Choosing operators to bound an observable: two N–H σ bonds and one lone pair of cyanamide with its N1–H5 bond stretched to 1.75 Å

Cyanamide (CH₂N₂, SMILES NC#N, with its heavy atoms numbered from the left), with its N1–H5 bond stretched from 1.01 to 1.75 Å. Bond lengths in Å: N1–H4 1.01. We keep 6 electrons in 5 atom-centred combinations of RHF/cc-pVDZ orbitals, and freeze the other 16. They are 1 = sp(N1→H4), 2 = s(H4), 3 = sp(N1→H5), 4 = s(H5), 5 = sp(N1).

Let a_p and b_p remove an up and a down electron from orbital p, and E_pq = a_p†a_q + b_p†b_q. Then H = Σ h_pq E_pq + ½ Σ (pq|rs) (E_pq E_rs − δ_qr E_ps) is defined by these rounded integrals, with h_pq = h_qp and (pq|rs) = (qp|rs) = (rs|pq). Any others are set to zero. That can drop small repulsion integrals. With that and the rounding, this H is only a model of the active space. Energies are in millihartree.
h11 = −3575, h22 = −2339, h33 = −3234, h44 = −1916, h55 = −3146, h12 = −432, h13 = −80, h14 = −29, h15 = −145, h23 = −10, h24 = −19, h25 = −80, h34 = −80, h35 = −96, h45 = −41
(11|11) = 951, (11|22) = 533, (11|33) = 680, (11|44) = 283, (11|55) = 641, (22|22) = 783, (22|33) = 385, (22|44) = 214, (22|55) = 381, (33|33) = 740, (33|44) = 343, (33|55) = 600, (44|44) = 658, (44|55) = 281, (55|55) = 689
(12|12) = 17, (13|13) = 67, (14|14) = 2, (15|15) = 60, (23|23) = 9, (25|25) = 8, (34|34) = 9, (35|35) = 52, (45|45) = 2
(11|12) = 5, (11|14) = 7, (11|15) = 30, (11|23) = 2, (11|24) = −4, (11|34) = −26, (11|35) = −9, (11|45) = 2, (22|12) = 31, (22|13) = −8, (22|14) = 6, (22|15) = 19, (22|23) = −31, (22|24) = −11, (22|25) = −24, (22|34) = −6, (22|35) = −13, (33|12) = −14, (33|13) = 25, (33|14) = 2, (33|15) = 4, (33|23) = 23, (33|25) = 13, (33|34) = −14, (33|35) = 35, (44|13) = 20, (44|14) = −4, (44|23) = 14, (44|25) = 5, (44|34) = −3, (44|35) = 26, (44|45) = −3, (55|12) = −12, (55|13) = −19, (55|14) = 5, (55|15) = 39, (55|23) = 15, (55|24) = −2, (55|25) = 19, (55|34) = −17, (55|35) = 24, (55|45) = 4
(12|23) = −5, (12|25) = −3, (12|34) = 2, (12|35) = −5, (13|14) = −7, (13|15) = −9, (13|24) = 2, (13|25) = −3, (13|34) = 4, (13|35) = 13, (13|45) = −3, (14|35) = −3, (15|23) = −5, (15|34) = −3, (15|35) = 2, (15|45) = 2, (23|25) = 2, (23|35) = 7, (25|35) = 6, (34|35) = 2, (35|45) = −2

E₀ is the lowest energy of this finite-basis H for 6 electrons with total spin 0. ⟨H⟩ is linear in the moments γ_pq = ⟨E_pq⟩ and Γ(pq|rs) = ⟨E_pq E_rs⟩ − δ_qr γ_ps, the spin-free one- and two-electron reduced density matrices (RDMs). As H is real, we can take the state to be real, with γ_pq = γ_qp and Γ(pq|rs) = Γ(rs|pq) = Γ(qp|sr). Minimizing ⟨H⟩ over all values of the moments that meet a chosen set of necessary conditions is a semidefinite program, and gives a lower bound (the variational 2-RDM method, or bootstrap).

Our operators are the excitations E_pq, the triplet excitations M_pq = √6 b_p†a_q, the singlet pairs S_pq = b_q a_p + b_p a_q, the triplet pairs T_pq = √6 a_q a_p, the hole pairs S† and T†, and c_p = √2 a_p and c†. The square roots only clear fractions. Averaging a state over all directions of its spin leaves γ and Γ unchanged, so we always do so, for trial states too. Then γ and Γ determine the averages of our operators' products. Normal ordering gives
⟨M_pq†M_rs⟩ = 3δ_pr γ_qs − Γ(qp|rs) − 2Γ(qs|rp)
⟨S_pq†S_rs⟩ = Γ(pr|qs) + Γ(ps|qr)
⟨T_pq†T_rs⟩ = Γ(pr|qs) − Γ(ps|qr)
For holes, add 2δ_pq w_rs + 2δ_rs w_pq − δ_ps w_rq − δ_rq w_ps to each Γ(pq|rs), where w = δ − γ.

The N-representability conditions that we impose are:
- Sum rules, two for the number of electrons and one for the total spin: Σ γ_pp = 6, Σ_r Γ(pq|rr) = 5γ_pq and Σ_r Γ(pr|rq) = −γ_pq.
- Box bounds: 0 ≤ γ_pp ≤ 2, 0 ≤ Γ(pp|qq) ≤ 4, and any other γ is within ±1 and Γ within ±2.
- ⟨A†A⟩ ≥ 0 for each single operator A above.
- The square O†O has ⟨O†O⟩ ≥ 0 for every real combination O of the operators in a chosen basis, so that their moment matrix ⟨A†B⟩ is positive semidefinite. It has a block for each type of operator, and the constant 1 counts as type E. Complete blocks give the P (S, T), Q (S†, T†) and G (E, M) conditions.

This H is small enough to diagonalize, so we do that first. To make a trial state, we take the main kets of the exact lowest state, and optimize and round their amplitudes. This trial state, which we don't normalize, gives an upper bound. In its kets, pq creates the singlet pair a_p†b_q† + a_q†b_p†, and pp creates a_p†b_p†.
ψ = 200|11 34 55⟩ + 170|12 34 55⟩ + 144|11 33 55⟩ + 135|12 33 55⟩ + 95|11 44 55⟩ + 95|22 34 55⟩ + 88|22 33 55⟩ + 68|12 44 55⟩ + 33|22 44 55⟩ − 24|11 24 55⟩ − 16|11 23 55⟩ + 12|14 22 55⟩ − 8|11 35 44⟩ + 8|13 22 55⟩ − 7|11 33 44⟩ + 7|13 24 55⟩ − 6|12 35 44⟩ − 6|15 22 34⟩ − 6|24 33 55⟩ − 5|11 22 34⟩ − 5|12 33 44⟩ − 5|33 44 55⟩ − 4|11 22 33⟩ + 4|11 25 34⟩ + 3|11 25 44⟩ + 3|11 33 45⟩ − 3|14 33 55⟩ − 3|15 22 33⟩ − 3|15 22 44⟩ − 3|15 24 33⟩ − 3|22 33 44⟩ − 3|22 35 44⟩
Its energy is U ≈ −11559.850, and its correlation energy, counted from the determinant of its most occupied natural orbitals, is 63. The orbitals hold 1.29, 0.72, 1.15, 0.85 and 2.00 electrons, each rounded separately. By the gap we mean U minus the lower bound, and by a gain or loss a rise or fall of the lower bound. We also solve with complete blocks beforehand, and use that bound and E₀ to judge our progress and decide when to stop.

We want to bound X = γ22 in the lowest state with this number and spin. It is the number of electrons in orbital 2, and is 0.722 in ψ. That lowest state has ⟨H⟩ ≤ U, so we add that to the conditions, and find the least and the greatest X that they allow. We start from 41 operators, and drop 1 that adds little to the energy's bound. That gives this basis:
Complete blocks: S
Block E: all but E55

We first find the interval that complete blocks allow, so that we can stop if ours gets nearly as narrow. At each step we look for single operators or groups of up to three that would rule out the solution at either end, and shortlist them by cheap estimates that use ψ. We try each candidate by solving for both ends again, and keep the one that narrows the interval most per operator. Those that we show or work through are picked afterwards: the winner, the best for each end and for the energy, and a sample that favours the better ones. We give each with the lowest eigenvalue that its block would have at each end's solution, and with what it would gain for the energy's own lower bound. The ends are rounded outwards, and their rises and falls follow from the rounded ends. Choices are made before rounding, and ties or very near ties are broken arbitrarily. Gains, losses and computed bounds follow from the rounded gaps, so a very small gain or loss shows as zero. Moments, matrix entries, weights and other diagnostics are each rounded from unrounded values, so they can disagree in the last digits, or show as zero when small. Numbers are computed in floating point unless they are called proved. Proved bounds are also rounded outwards, and the proof rounds U up. By the minimizer we mean the optimal moments, taken near their analytic centre if they aren't unique.

Step 1. Now 0.576 ≤ X ≤ 0.887, and the gap is 16.30. We try 13 candidates, and show 8.
The solution with the greatest X has Γ(35|35) = −0.11 (−0.01 in ψ; coefficient 52 in ⟨H⟩, counting every term with this moment) and γ33 = 1.20 (1.15 in ψ). For A = S33†, B = S55† and C = S34†,
⟨A†A⟩ = 4 − 4γ33 + 2Γ(33|33) = 0.17
⟨A†B⟩ = 2Γ(35|35) = −0.23, ⟨B†B⟩ = 4 − 4γ55 + 2Γ(55|55) = 0
⟨A†C⟩ = −2γ34 + 2Γ(33|34) = −0.60, ⟨B†C⟩ = 2Γ(35|45) = 0.07, ⟨C†C⟩ = 2 − γ33 − γ44 + Γ(33|44) + Γ(34|43) = 1.40
So O = A + 0.9B + 0.3C has ⟨O†O⟩ = −0.44, against 0.033 in ψ.
add | eigenvalue at the least X | at the greatest | rise of the least X | fall of the greatest | gain for the energy
M33, M34, M43 | −0.076 | −0.10 | 0.002 | 0.004 | 0.61
S33†, S34† | −0.078 | −0.076 | 0.004 | 0.005 | 0.96
S33†, S34†, S44† | −0.12 | −0.11 | 0.005 | 0.005 | 1.06
S33†, S34†, S55† | −0.24 | −0.23 | 0.012 | 0.014 | 2.72
S33†, S55† | −0.14 | −0.16 | 0.008 | 0.008 | 1.73
T14†, T23†, T34† | −0.023 | −0.048 | 0.003 | 0.007 | 1.13
T14†, T34† | −0.018 | −0.041 | 0.003 | 0.007 | 1.00
T24†, T34† | −0.012 | −0.028 | 0.002 | 0.004 | 0.58
We keep S33†, S34† and S55†.

Step 2. Now 0.588 ≤ X ≤ 0.873, and the gap is 13.58. We try 17 candidates, and show 10.
The solution with the greatest X has Γ(11|11) = 0.53 (0.75 in ψ) and Γ(15|15) = −0.06 (−0.01 in ψ; coefficient 60 in ⟨H⟩). For A = S11†, B = S55† and C = S12†,
⟨A†A⟩ = 4 − 4γ11 + 2Γ(11|11) = 0.49
⟨A†B⟩ = 2Γ(15|15) = −0.13, ⟨B†B⟩ = 4 − 4γ55 + 2Γ(55|55) = 0.01
⟨A†C⟩ = −2γ12 + 2Γ(11|12) = −0.80, ⟨B†C⟩ = 2Γ(15|25) = 0.05, ⟨C†C⟩ = 2 − γ11 − γ22 + Γ(11|22) + Γ(12|21) = 1.22
So O = A + B + 0.6C has ⟨O†O⟩ = −0.22, against 0.008 in ψ.
add | at the least | at the greatest | rise | fall | energy
S11† | −0.032 | −0.036 | 0.004 | 0.003 | 0.60
S11†, S12† | −0.10 | −0.12 | 0.011 | 0.011 | 2.06
S11†, S12†, S22† | −0.11 | −0.14 | 0.014 | 0.019 | 2.90
S12† | −0.0032 | −0.0026 | 0.000 | 0.000 | 0.02
S12†, S22† | −0.061 | −0.083 | 0.009 | 0.009 | 1.49
S13† | −0.013 | −0.027 | 0.002 | 0.003 | 0.40
S14† | −0.011 | −0.020 | 0.001 | 0.002 | 0.23
S25† | −0.016 | −0.016 | 0.001 | 0.001 | 0.21
S35† | −0.026 | −0.021 | 0.004 | 0.003 | 0.63
T14†, T34† | −0.018 | −0.041 | 0.004 | 0.007 | 1.06
We keep S11† and S12†.

Step 3. Now 0.599 ≤ X ≤ 0.862, and the gap is 11.52. We try 17 candidates, and show 7.
The solution with the greatest X has γ33 = 1.19 (1.15 in ψ). For A = T34† and B = T14†,
⟨A†A⟩ = 6 − 3γ33 − 3γ44 + Γ(33|44) − Γ(34|43) = 0
⟨A†B⟩ = −3γ13 + Γ(13|44) − Γ(14|43) = −0.25, ⟨B†B⟩ = 6 − 3γ11 − 3γ44 + Γ(11|44) − Γ(14|41) = 1.50
So O = A + 0.2B has ⟨O†O⟩ = −0.040, against 0.0083 in ψ.
add | at the least | at the greatest | rise | fall | energy
M11, M12, M43 | −0.023 | −0.025 | 0.006 | 0.006 | 1.18
S15† | −0.044 | −0.039 | 0.007 | 0.008 | 1.32
S22† | −0.014 | −0.032 | 0.003 | 0.008 | 0.84
S23† | −0.019 | −0.029 | 0.004 | 0.005 | 0.81
S25† | −0.023 | −0.025 | 0.002 | 0.003 | 0.42
T14†, T23†, T34† | −0.023 | −0.046 | 0.006 | 0.010 | 1.41
T14†, T34† | −0.019 | −0.041 | 0.005 | 0.009 | 1.23
We keep S15†, which puts a singlet pair into sp(N1→H4) and sp(N1).

Step 4. Now 0.606 ≤ X ≤ 0.854, and the gap is 10.20. We try 15 candidates, and show 6.
The solution with the greatest X has γ33 = 1.19 (1.15 in ψ). For A = S33†, B = S35† and C = S34†,
⟨A†A⟩ = 4 − 4γ33 + 2Γ(33|33) = 0.239
⟨A†B⟩ = −2γ35 + 2Γ(33|35) = 0.001, ⟨B†B⟩ = 2 − γ33 − γ55 + Γ(33|55) + Γ(35|53) = 0.007
⟨A†C⟩ = −2γ34 + 2Γ(33|34) = −0.579, ⟨B†C⟩ = −γ45 + Γ(33|45) + Γ(34|53) = −0.074, ⟨C†C⟩ = 2 − γ33 − γ44 + Γ(33|44) + Γ(34|43) = 1.41
So O = A + B + 0.5C has ⟨O†O⟩ = −0.053, against 0.015 in ψ.
add | at the least | at the greatest | rise | fall | energy
M11, M12, M21 | −0.024 | −0.036 | 0.007 | 0.009 | 1.26
S13† | −0.023 | −0.033 | 0.004 | 0.007 | 0.90
S14† | −0.017 | −0.023 | 0.001 | 0.002 | 0.29
S24† | −0.011 | −0.017 | 0.002 | 0.003 | 0.39
S35† | −0.031 | −0.030 | 0.005 | 0.007 | 1.04
S35†, S44† | −0.094 | −0.078 | 0.009 | 0.011 | 1.61
We keep S35†, which puts a singlet pair into sp(N1→H5) and sp(N1).

Step 5. Now 0.611 ≤ X ≤ 0.847, and the gap is 9.16. We try 14 candidates, and show 9.
The solution with the greatest X has γ33 = 1.182 (1.150 in ψ) and γ13 = 0.088 (0.063 in ψ; coefficient −160 in ⟨H⟩). For A = T34† and B = T14†,
⟨A†A⟩ = 6 − 3γ33 − 3γ44 + Γ(33|44) − Γ(34|43) = 0
⟨A†B⟩ = −3γ13 + Γ(13|44) − Γ(14|43) = −0.24, ⟨B†B⟩ = 6 − 3γ11 − 3γ44 + Γ(11|44) − Γ(14|41) = 1.47
So O = A + 0.2B has ⟨O†O⟩ = −0.037, against 0.0083 in ψ.
add | at the least | at the greatest | rise | fall | energy
M11, M12 | −0.014 | −0.013 | 0.004 | 0.002 | 0.52
S13† | −0.023 | −0.031 | 0.005 | 0.007 | 0.97
S14† | −0.012 | −0.018 | 0.002 | 0.003 | 0.27
S22† | −0.013 | −0.035 | 0.003 | 0.008 | 0.66
S23† | −0.019 | −0.027 | 0.004 | 0.005 | 0.63
S24† | −0.012 | −0.016 | 0.003 | 0.003 | 0.41
S44† | −0.061 | −0.048 | 0.004 | 0.004 | 0.57
T13†, T34† | −0.011 | −0.024 | 0.002 | 0.003 | 0.31
T14†, T34† | −0.018 | −0.038 | 0.005 | 0.007 | 0.91
We keep S13†, which puts a singlet pair into sp(N1→H4) and sp(N1→H5).

Step 6. Now 0.616 ≤ X ≤ 0.840, and the gap is 8.19. We try 13 candidates, and show 8.
The solution with the greatest X has Γ(34|44) = 0.283 (0.303 in ψ; coefficient −6 in ⟨H⟩) and γ33 = 1.182 (1.150 in ψ). For A = S35†, B = S44† and C = S34†,
⟨A†A⟩ = 2 − γ33 − γ55 + Γ(33|55) + Γ(35|53) = 0.003
⟨A†B⟩ = 2Γ(34|54) = 0.023, ⟨B†B⟩ = 4 − 4γ44 + 2Γ(44|44) = 0.943
⟨A†C⟩ = −γ45 + Γ(33|45) + Γ(34|53) = −0.047, ⟨B†C⟩ = −2γ34 + 2Γ(34|44) = −1.155, ⟨C†C⟩ = 2 − γ33 − γ44 + Γ(33|44) + Γ(34|43) = 1.403
So O = A + B + 0.8C has ⟨O†O⟩ = −0.033, against 0.011 in ψ.
add | at the least | at the greatest | rise | fall | energy
M33, M34, M43 | −0.029 | −0.035 | 0.003 | 0.003 | 0.40
S22† | −0.0073 | −0.029 | 0.001 | 0.006 | 0.39
S23† | −0.017 | −0.022 | 0.003 | 0.004 | 0.40
S24† | −0.0014 | −0.0022 | 0.001 | 0.001 | 0.08
S44† | −0.043 | −0.030 | 0.003 | 0.002 | 0.28
S45† | −0.018 | −0.014 | 0.001 | 0.001 | 0.11
T14†, T25†, T34† | −0.015 | −0.034 | 0.005 | 0.007 | 0.79
T24†, T34† | −0.012 | −0.025 | 0.004 | 0.004 | 0.50
We keep S22†, which puts a singlet pair into s(H4).

Step 7. Now 0.617 ≤ X ≤ 0.834, and the gap is 7.80. We try 12 candidates, and show 8.
The solution with the greatest X has γ33 = 1.182 (1.150 in ψ). For A = T34† and B = T14†,
⟨A†A⟩ = 6 − 3γ33 − 3γ44 + Γ(33|44) − Γ(34|43) = 0.000
⟨A†B⟩ = −3γ13 + Γ(13|44) − Γ(14|43) = −0.21, ⟨B†B⟩ = 6 − 3γ11 − 3γ44 + Γ(11|44) − Γ(14|41) = 1.46
So O = A + 0.1B has ⟨O†O⟩ = −0.027, against 0.0027 in ψ.
add | at the least | at the greatest | rise | fall | energy
M43, M44, M54 | −0.036 | −0.016 | 0.001 | 0.001 | 0.06
S23† | −0.014 | −0.020 | 0.003 | 0.004 | 0.45
S25† | −0.0053 | −0.0066 | 0.001 | 0.001 | 0.12
S44† | −0.041 | −0.028 | 0.003 | 0.002 | 0.26
T12, T23 | −0.0086 | −0.010 | 0.003 | 0.002 | 0.33
T14†, T25†, T34† | −0.015 | −0.033 | 0.007 | 0.010 | 1.16
T14†, T34† | −0.014 | −0.029 | 0.007 | 0.009 | 1.15
T24†, T34† | −0.013 | −0.025 | 0.006 | 0.006 | 0.82
We keep T14† and T34†.

Step 8. Now 0.624 ≤ X ≤ 0.825, and the gap is 6.65. We try 20 candidates, and show 8.
The solution with the greatest X has Γ(33|33) = 0.49 (0.44 in ψ) and Γ(34|34) = 0.218 (0.236 in ψ; coefficient 9 in ⟨H⟩). For A = M33, B = M34 and C = M43,
⟨A†A⟩ = 3γ33 − 3Γ(33|33) = 2.06
⟨A†B⟩ = 3γ34 − 3Γ(33|34) = 0.882, ⟨B†B⟩ = 3γ44 − 2Γ(33|44) − Γ(34|43) = 0.38
⟨A†C⟩ = −3Γ(33|34) = −1.686, ⟨B†C⟩ = −3Γ(34|34) = −0.654, ⟨C†C⟩ = 3γ33 − 2Γ(33|44) − Γ(34|43) = 1.41
So O = A − B + 0.7C has ⟨O†O⟩ = −0.078, against 0.014 in ψ.
add | at the least | at the greatest | rise | fall | energy
M11, M13, M22 | −0.013 | −0.017 | 0.006 | 0.004 | 0.58
M11, M22, M23 | −0.014 | −0.018 | 0.006 | 0.004 | 0.66
M33, M34, M43 | −0.031 | −0.033 | 0.004 | 0.003 | 0.38
S23† | −0.022 | −0.032 | 0.005 | 0.008 | 0.81
S24† | −0.0017 | −0.0030 | 0.001 | 0.001 | 0.07
T12† | −0.0045 | −0.0066 | 0.002 | 0.001 | 0.09
T35† | −0.0070 | −0.010 | 0.001 | 0.001 | 0.05
T45† | −0.0046 | −0.0091 | 0.002 | 0.002 | 0.17
We keep S23†, which puts a singlet pair into s(H4) and sp(N1→H5).

Step 9. Now 0.629 ≤ X ≤ 0.817, and the gap is 5.84. We try 20 candidates, and show 8.
The solution with the greatest X has γ22 = 0.82 (0.72 in ψ) and Γ(25|52) = −0.81 (−0.72 in ψ; coefficient 8 in ⟨H⟩). For A = S25†, B = S55† and C = S33†,
⟨A†A⟩ = 2 − γ22 − γ55 + Γ(22|55) + Γ(25|52) = 0.003
⟨A†B⟩ = −2γ25 + 2Γ(25|55) = −0.0069, ⟨B†B⟩ = 4 − 4γ55 + 2Γ(55|55) = 0.010
⟨A†C⟩ = 2Γ(23|53) = −0.008, ⟨B†C⟩ = 2Γ(35|35) = −0.042, ⟨C†C⟩ = 4 − 4γ33 + 2Γ(33|33) = 0.27
So O = A + 0.9B + 0.2C has ⟨O†O⟩ = −0.0088, against 0.0090 in ψ.
add | at the least | at the greatest | rise | fall | energy
M43, M44, M54 | −0.040 | −0.027 | 0.001 | 0.001 | 0.09
S25† | −0.0060 | −0.0072 | 0.001 | 0.001 | 0.13
S44† | −0.064 | −0.054 | 0.005 | 0.004 | 0.52
S45† | −0.014 | −0.013 | 0.002 | 0.002 | 0.23
T12†, T23† | −0.013 | −0.013 | 0.007 | 0.004 | 0.63
T12†, T23†, T24† | −0.013 | −0.014 | 0.007 | 0.005 | 0.70
T15† | −0.000078 | −0.0013 | 0.000 | 0.000 | 0.00
T23† | −0.0020 | −0.0037 | 0.001 | 0.002 | 0.17
We keep S44†, which puts a singlet pair into s(H5).

Step 10. Now 0.634 ≤ X ≤ 0.813, and the gap is 5.32. We try 19 candidates, and show 7.
The solution with the greatest X has γ22 = 0.81 (0.72 in ψ) and γ33 = 1.172 (1.150 in ψ). For A = T34†, B = T25† and C = T14†,
⟨A†A⟩ = 6 − 3γ33 − 3γ44 + Γ(33|44) − Γ(34|43) = 0.0260
⟨A†B⟩ = Γ(23|54) − Γ(24|53) = −0.0184, ⟨B†B⟩ = 6 − 3γ22 − 3γ55 + Γ(22|55) − Γ(25|52) = 0.017
⟨A†C⟩ = −3γ13 + Γ(13|44) − Γ(14|43) = −0.190, ⟨B†C⟩ = Γ(12|45) − Γ(15|42) = 0.065, ⟨C†C⟩ = 6 − 3γ11 − 3γ44 + Γ(11|44) − Γ(14|41) = 1.38
So O = A + 0.5B + 0.1C has ⟨O†O⟩ = −0.0059, against 0.0019 in ψ.
add | at the least | at the greatest | rise | fall | energy
M11, M13, M22 | −0.010 | −0.0084 | 0.004 | 0.001 | 0.31
S24† | −0.0027 | −0.0050 | 0.001 | 0.000 | 0.09
T12† | −0.0071 | −0.010 | 0.003 | 0.001 | 0.25
T12†, T23† | −0.013 | −0.013 | 0.007 | 0.004 | 0.63
T23† | −0.0020 | −0.0032 | 0.002 | 0.001 | 0.16
T24† | −0.00061 | −0.00084 | 0.001 | 0.000 | 0.04
T25† | −0.00052 | −0.0047 | 0.000 | 0.000 | 0.01
We keep T12† and T23†.

We have added 15 operators. We stop here to keep the program small. A greedy search for the energy's bound, in which we allow larger groups, would have added M11, M12, M21, M43, S11†, S12†, S13†, S15†, S33†, S34†, S35†, S44†, S55†, T14† and T34† instead.
basis | least X | greatest X | energy's gap
chosen for X | 0.641 | 0.809 | 4.69
chosen for the energy | 0.640 | 0.811 | 4.76
complete | 0.668 | 0.780 | 2.076

For a proof, we bound H + fX from below with our basis, where 1/|f| is about the multiplier of the energy condition at each end. The certificates, rounded to rational numbers and verified in exact arithmetic, prove that in every state with this number and spin:
⟨H⟩ + 110X ≥ −11489.27, so ⟨H⟩ ≤ −11559.85 gives X ≥ 0.641.
⟨H⟩ − 110X ≥ −11648.80, so ⟨H⟩ ≤ −11559.85 gives X ≤ 0.809.
So we have proved 0.641 ≤ X ≤ 0.809 in the lowest state of this H with this number and spin. The exact state from our earlier diagonalization has X ≈ 0.722.